Positive operators on three qubits: is AB + BA ≥ 0?

X, Y, Z are Pauli matrices, and a string is a product of them. Show that A and B are nonnegative, and decide whether AB + BA ≥ 0, as it would be for numbers.
  (a) A = 7 + 3X₁X₃ + 2Z₂X₃ − 2Y₂Y₃; B = 8 + 4X₁Z₂ + Y₁Y₂ + 3X₃
  (b) A = 4 − X₁X₃ − 2Z₂X₃ − Y₂Y₃; B = 6 − 2X₁Z₂ + Y₁Y₂ − 3X₃
  (c) A = 8 − 4X₁X₃ − 3Z₂X₃ + Y₂Y₃; B = 7 + X₁Z₂ + 4Y₁Y₂ − 2X₃
  (d) A = 6 + 4X₁X₃ + Z₂X₃ + 3Y₂Y₃; B = 8 + X₁Z₂ − 3Y₁Y₂ + 4X₃

Bounds are rounded outwards (lower ones down, upper ones up).

(a) A sum Σ aP of mutually anticommuting strings squares to Σ a², so it is at least −√(Σ a²). Splitting the terms into such groups,
  3X₁X₃ − 2Y₂Y₃ ≥ −√(9 + 4) = −√13
  2Z₂X₃ ≥ −2
and A ≥ 5 − √13 ≥ 1.39. Likewise
  4X₁Z₂ + Y₁Y₂ + 3X₃ ≥ −8 (term by term)
and B ≥ 0. If A and B commuted, that would settle it. But AB − BA = 6iZ₁Y₂X₃ − 4iY₁X₂X₃ − 16iX₁X₂Y₃ + 12iY₂Z₃.

Anticommuting pairs drop out of the symmetric product: AB + BA = 112 + 56Z₂X₃ + 18X₁ + 64X₁X₃ + 12Z₂ − 4Y₁Y₃ − 32Y₂Y₃ + 56X₁Z₂ + 14Y₁Y₂ + 42X₃. The question is whether M = AB + BA = 112 + 2H is nonnegative, where H = 28Z₂X₃ + 9X₁ + 32X₁X₃ + 6Z₂ − 2Y₁Y₃ − 16Y₂Y₃ + 28X₁Z₂ + 7Y₁Y₂ + 21X₃.

Take the state (unnormalized, with Z = 1 on ↑):
  6|↑↑↑⟩ − 5|↑↑↓⟩ + |↑↓↑⟩ − 6|↑↓↓⟩ − 5|↓↑↑⟩ + 6|↓↑↓⟩ + 6|↓↓↑⟩ − |↓↓↓⟩ on sites 1, 2 and 3, with ⟨X₁⟩ = ⟨Z₂X₃⟩ = −24/49, ⟨Z₂⟩ = ⟨X₁X₃⟩ = 12/49, ⟨X₃⟩ = ⟨X₁Z₂⟩ = −36/49, ⟨Y₁Y₂⟩ = −41/49, ⟨Y₁Y₃⟩ = −23/49, ⟨Y₂Y₃⟩ = 31/49
This gives ⟨H⟩ = 28·(−24/49) + 9·(−24/49) + 32·(12/49) + 6·(12/49) − 2·(−23/49) − 16·(31/49) + 28·(−36/49) + 7·(−41/49) + 21·(−36/49) = −419/7 ≤ −59.8571. Then ⟨M⟩ = 112 + 2·(−419/7) = −54/7 ≤ −7.7142, so the inequality is false. M's least eigenvalue (uncertified) is about −7.988.

(b) Grouping the terms,
  −X₁X₃ − Y₂Y₃ ≥ −√(1 + 1) = −√2
  −2Z₂X₃ ≥ −2
and A ≥ 2 − √2 ≥ 0.58. Likewise
  −2X₁Z₂ + Y₁Y₂ − 3X₃ ≥ −6 (term by term)
and B ≥ 0. But AB − BA = −2iZ₁Y₂X₃ + 4iY₁X₂X₃ + 4iX₁X₂Y₃ − 6iY₂Z₃.

Now AB + BA = 48 − 20Z₂X₃ + 6X₁ − 4X₁X₃ + 12Z₂ − 2Y₁Y₃ − 12Y₂Y₃ − 16X₁Z₂ + 8Y₁Y₂ − 24X₃. The question is whether M = AB + BA = 48 + 2H is nonnegative, where H = −10Z₂X₃ + 3X₁ − 2X₁X₃ + 6Z₂ − Y₁Y₃ − 6Y₂Y₃ − 8X₁Z₂ + 4Y₁Y₂ − 12X₃.

Take the state:
  3|↑↑↑⟩ + 3|↑↑↓⟩ − |↑↓↑⟩ − 2|↑↓↓⟩ + 3|↓↑↑⟩ + 3|↓↑↓⟩ + 2|↓↓↑⟩ + |↓↓↓⟩ on sites 1, 2 and 3, with ⟨X₁⟩ = ⟨Z₂X₃⟩ = 14/23, ⟨Z₂⟩ = ⟨X₁X₃⟩ = 13/23, ⟨X₃⟩ = ⟨X₁Z₂⟩ = 22/23, ⟨Y₁Y₂⟩ = −18/23, ⟨Y₁Y₃⟩ = −3/23, ⟨Y₂Y₃⟩ = 6/23
This gives ⟨H⟩ = −10·(14/23) + 3·(14/23) − 2·(13/23) + 6·(13/23) + 3/23 − 6·(6/23) − 8·(22/23) + 4·(−18/23) − 12·(22/23) = −591/23 ≤ −25.6956. Then ⟨M⟩ = 48 + 2·(−591/23) = −78/23 ≤ −3.3913, so the inequality is false. M's least eigenvalue is about −3.603.

(c) Grouping the terms,
  −4X₁X₃ + Y₂Y₃ ≥ −√(16 + 1) = −√17
  −3Z₂X₃ ≥ −3
and A ≥ 5 − √17 ≥ 0.87. Likewise
  X₁Z₂ + 4Y₁Y₂ − 2X₃ ≥ −7 (term by term)
and B ≥ 0. But AB − BA = −32iZ₁Y₂X₃ + 24iY₁X₂X₃ + 2iX₁X₂Y₃ + 4iY₂Z₃.

Now AB + BA = 112 − 50Z₂X₃ + 16X₁ − 62X₁X₃ + 12Z₂ + 8Y₁Y₃ + 14Y₂Y₃ + 16X₁Z₂ + 64Y₁Y₂ − 32X₃. The question is whether M = AB + BA = 112 + 2H is nonnegative, where H = −25Z₂X₃ + 8X₁ − 31X₁X₃ + 6Z₂ + 4Y₁Y₃ + 7Y₂Y₃ + 8X₁Z₂ + 32Y₁Y₂ − 16X₃.

Take the state:
  5|↑↑↑⟩ + 5|↑↑↓⟩ − 2|↑↓↑⟩ − |↑↓↓⟩ + 5|↓↑↑⟩ + 5|↓↑↓⟩ + |↓↓↑⟩ + 2|↓↓↓⟩ on sites 1, 2 and 3, with ⟨X₁⟩ = ⟨Z₂X₃⟩ = 46/55, ⟨Z₂⟩ = ⟨X₁X₃⟩ = 9/11, ⟨X₃⟩ = ⟨X₁Z₂⟩ = 54/55, ⟨Y₁Y₂⟩ = −6/11, ⟨Y₁Y₃⟩ = 3/55, ⟨Y₂Y₃⟩ = −2/11
This gives ⟨H⟩ = −25·(46/55) + 8·(46/55) − 31·(9/11) + 6·(9/11) + 4·(3/55) + 7·(−2/11) + 8·(54/55) + 32·(−6/11) − 16·(54/55) = −3357/55 ≤ −61.0363. Then ⟨M⟩ = 112 + 2·(−3357/55) = −554/55 ≤ −10.0727, so the inequality is false. M's least eigenvalue is about −10.366.

(d) Grouping the terms,
  4X₁X₃ + 3Y₂Y₃ ≥ −√(16 + 9) = −5
  Z₂X₃ ≥ −1
and A ≥ 0. Likewise
  X₁Z₂ − 3Y₁Y₂ + 4X₃ ≥ −8 (term by term)
and B ≥ 0. But AB − BA = −24iZ₁Y₂X₃ + 6iY₁X₂X₃ + 6iX₁X₂Y₃ − 24iY₂Z₃.

Now AB + BA = 96 + 24Z₂X₃ + 32X₁ + 66X₁X₃ + 8Z₂ − 18Y₁Y₃ + 48Y₂Y₃ + 12X₁Z₂ − 36Y₁Y₂ + 48X₃. The question is whether M = AB + BA = 96 + 2H is nonnegative, where H = 12Z₂X₃ + 16X₁ + 33X₁X₃ + 4Z₂ − 9Y₁Y₃ + 24Y₂Y₃ + 6X₁Z₂ − 18Y₁Y₂ + 24X₃.

Take the state:
  4|↑↑↑⟩ − 3|↑↑↓⟩ + 6|↑↓↓⟩ − 3|↓↑↑⟩ + 4|↓↑↓⟩ − 6|↓↓↑⟩ on sites 1, 2 and 3, with ⟨X₁⟩ = ⟨X₃⟩ = ⟨X₁Z₂⟩ = ⟨Z₂X₃⟩ = −24/61, ⟨Z₂⟩ = ⟨X₁X₃⟩ = −11/61, ⟨Y₁Y₂⟩ = 48/61, ⟨Y₁Y₃⟩ = −43/61, ⟨Y₂Y₃⟩ = −48/61
This gives ⟨H⟩ = 12·(−24/61) + 16·(−24/61) + 33·(−11/61) + 4·(−11/61) − 9·(−43/61) + 24·(−48/61) + 6·(−24/61) − 18·(48/61) + 24·(−24/61) = −3428/61 ≤ −56.1967. Then ⟨M⟩ = 96 + 2·(−3428/61) = −1000/61 ≤ −16.3934, so the inequality is false. M's least eigenvalue is about −16.641.